A one-dimensional cluster ABCD with contact forces

The real line holds one particle A of mass 1, one particle B of mass 1, one particle C of mass 3 and a fixed centre D. H = Σpᵢ²/2mᵢ + Σgᵢⱼδ(xᵢ − xⱼ) over six pairs (ħ = 1), where g(AB) = −1, g(AC) = −1, g(AD) = −3, g(BC) = −1, g(BD) = −2 and g(CD) = −2. Is ABCD stable, and where is the bottom E of its spectrum?

Decimal bounds, including those on the margin of stability, are rounded outwards (lower ones down, upper ones up). Percentages come from the printed bounds.

A pair of reduced mass μ has the cusp exp(−κ|x|), with κ = −μg: κ(AB) = 1 × 1/2 = 1/2, κ(AC) = 1 × 3/4 = 3/4, κ(AD) = 3 × 1 = 3, κ(BC) = 1 × 3/4 = 3/4, κ(BD) = 2 × 1 = 2 and κ(CD) = 2 × 3 = 6. So AB is bound at −½ × 1/2 × 1 = −1/4, AC is bound at −½ × 3/4 × 1 = −3/8, AD is bound at −½ × 3 × 3 = −9/2, BC is bound at −½ × 3/4 × 1 = −3/8, BD is bound at −½ × 2 × 2 = −2 and CD is bound at −½ × 6 × 2 = −6.

Share each particle's kinetic energy equally among its attractive pairs (three for A, three for B, three for C), which then have reduced masses μ(AB) = 3/2, μ(AC) = 9/4, μ(AD) = 3, μ(BC) = 9/4, μ(BD) = 3 and μ(CD) = 9. That gives E ≥ −Σμg²/2 = −81/2 = −40.5000.

Barta: E is at least the least Hψ/ψ of any positive ψ. The product ψ of the six cusps cancels every δ, and decays in each gap at the rate a = Σκ of the pairs spanning it. With vᵢ = −∂ᵢ ln ψ/mᵢ, the twelve orderings up to reflection have
ordering | a | v | Hψ/ψ = −Σ½mv² | probability, rounded to sum to 1
ABCD | 17/4, 13/2, 11 | −17/4, −9/4, −3/2, 0 | −239/16 | 0.0677
ABDC | 17/4, 13/2, 15/2 | −17/4, −9/4, 0, 5/2 | −335/16 | 0.0993
ACBD | 17/4, 41/4, 11 | −17/4, −2, −3/4, 0 | −245/16 | 0.0429
ACDB | 17/4, 41/4, 13/4 | −17/4, −2, 0, 13/4 | −325/16 | 0.1453
ADBC | 17/4, 37/4, 15/2 | −17/4, 0, 7/4, 5/2 | −319/16 | 0.0698
ADCB | 17/4, 37/4, 13/4 | −17/4, 0, 2, 13/4 | −325/16 | 0.1610
BACD | 13/4, 13/2, 11 | −13/4, −13/4, −3/2, 0 | −223/16 | 0.0885
BADC | 13/4, 13/2, 15/2 | −13/4, −13/4, 0, 5/2 | −319/16 | 0.1298
BCAD | 13/4, 37/4, 11 | −13/4, −2, −7/4, 0 | −205/16 | 0.0622
BDAC | 13/4, 41/4, 15/2 | −13/4, 0, 11/4, 5/2 | −295/16 | 0.0823
CABD | 15/2, 41/4, 11 | −5/2, −11/4, −3/4, 0 | −215/16 | 0.0243
CBAD | 15/2, 37/4, 11 | −5/2, −7/4, −7/4, 0 | −199/16 | 0.0269
The least value, in ABDC, proves E ≥ −335/16 = −20.9375. The probabilities go as 1/Πa, and averaging with their unrounded values gives E ≤ −18.1567.

The v need not be a gradient. Squaring ∂ᵢ + mᵢvᵢ proves E ≥ −max Σ½mv² whenever the separation speeds of two neighbours, before and after their exchange, add up to at least −2g: 2 for AB, 2 for AC, 6 for AD, 2 for BC, 4 for BD and 4 for CD. The centre D keeps v = 0. The optimum rounds to this, with v reversed and negated in mirror images.
ordering | v | Σ½mv²
ABCD | −4.52, −2.61, −1.77, 0 | 18.3206
ABDC | −4.11, −2.2, 0, 2.23 | 18.3254
ACBD | −4.46, −2.29, −1.13, 0 | 18.4504
ACDB | −4.1, −1.97, 0, 2.87 | 18.3448
ADBC | −3.71, 0, 1.8, 2.57 | 18.4094
ADCB | −3.7, 0, 2.03, 3.26 | 18.34015
BACD | −3.74, −3.65, −1.77, 0 | 18.3544
BADC | −3.34, −3.25, 0, 2.23 | 18.3184
BCAD | −3.73, −2.42, −2.3, 0 | 18.38605
BDAC | −2.92, 0, 2.75, 2.62 | 18.34105
CABD | −2.94, −3.11, −1.08, 0 | 18.38465
CBAD | −2.95, −2.26, −2.29, 0 | 18.2296
In ADCB, for instance, AD has 3.7 + 2.3 = 6 with DACB, DC has 2.03 + 1.97 = 4 with ACDB and CB has 1.23 + 0.77 = 2 with ADBC. Hence E ≥ −18.4504.

For an upper bound, let the rate in a gap depend freely on the two groups that it separates: a = 4 for A–BCD, 3.2 for B–ACD, 7.4 for C–ABD, 11.6 for D–ABC, 6.5 for AB–CD, 10.3 for AC–BD and 9.4 for AD–BC.
ordering | probability, rounded to sum to 1 | v | Σ½mv² | contacts Σga
ABCD | 0.0662 | −4, −2.5, −1.7, 0 | 15.46 | −4 − 6.5 − 23.2 = −33.7
ABDC | 0.1038 | −4, −2.5, 0, 37/15 | 20.25 | −4 − 13 − 14.8 = −31.8
ACBD | 0.0418 | −4, −2.1, −1.3, 0 | 15.46 | −4 − 10.3 − 23.2 = −37.5
ACDB | 0.1515 | −4, −2.1, 0, 3.2 | 19.74 | −4 − 20.6 − 6.4 = −31
ADBC | 0.0718 | −4, 0, 2, 37/15 | 19.13 | −12 − 18.8 − 7.4 = −38.2
ADCB | 0.1660 | −4, 0, 31/15, 3.2 | 19.53 | −12 − 18.8 − 3.2 = −34
BACD | 0.0828 | −3.2, −3.3, −1.7, 0 | 14.90 | −3.2 − 6.5 − 23.2 = −32.9
BADC | 0.1297 | −3.2, −3.3, 0, 37/15 | 19.69 | −3.2 − 19.5 − 14.8 = −37.5
BCAD | 0.0572 | −3.2, −31/15, −2.2, 0 | 13.95 | −3.2 − 9.4 − 34.8 = −47.4
BDAC | 0.0819 | −3.2, 0, 2.9, 37/15 | 18.45 | −6.4 − 30.9 − 7.4 = −44.7
CABD | 0.0226 | −37/15, −2.9, −1.3, 0 | 14.18 | −7.4 − 10.3 − 23.2 = −40.9
CBAD | 0.0247 | −37/15, −2, −2.2, 0 | 13.55 | −7.4 − 9.4 − 34.8 = −51.6
The unrounded entries give E ≤ −18.2148, and sums of 3, 8 and 24 such functions give −18.2248, −18.2440 and −18.2680 (1.2 s).

Against E ≤ −18.2680, relative gaps are 122% for shared kinetic energy, 15% for Barta and 0.43% for the unrounded v, whose bound is −18.3464 (30 ms). Uncertified, the optimum's multipliers (and the trial state) give probability 0.174 (0.168) to ADCB, 0.163 (0.155) to ACDB and 0.136 (0.134) to BADC, the trial state's three likeliest orderings, while ⟨δ⟩ is 1.91 (1.86) for AB, 2.73 (2.68) for AC, 3.63 (3.62) for AD, 2.35 (2.31) for BC, 2.83 (2.83) for BD and 6.57 (6.59) for CD.

The same bound on the fragments gives thresholds of at least −12.7911 for B + ACD, at least −9.8048 for A + BCD, at least −7.9006 for C + ABD, −25/4 for AB + CD, −39/8 for AD + BC, −19/8 for AC + BD and at least −1.3349 for D + ABC. So ABCD is stable, by at least 5.4769, or about 30% of |E|.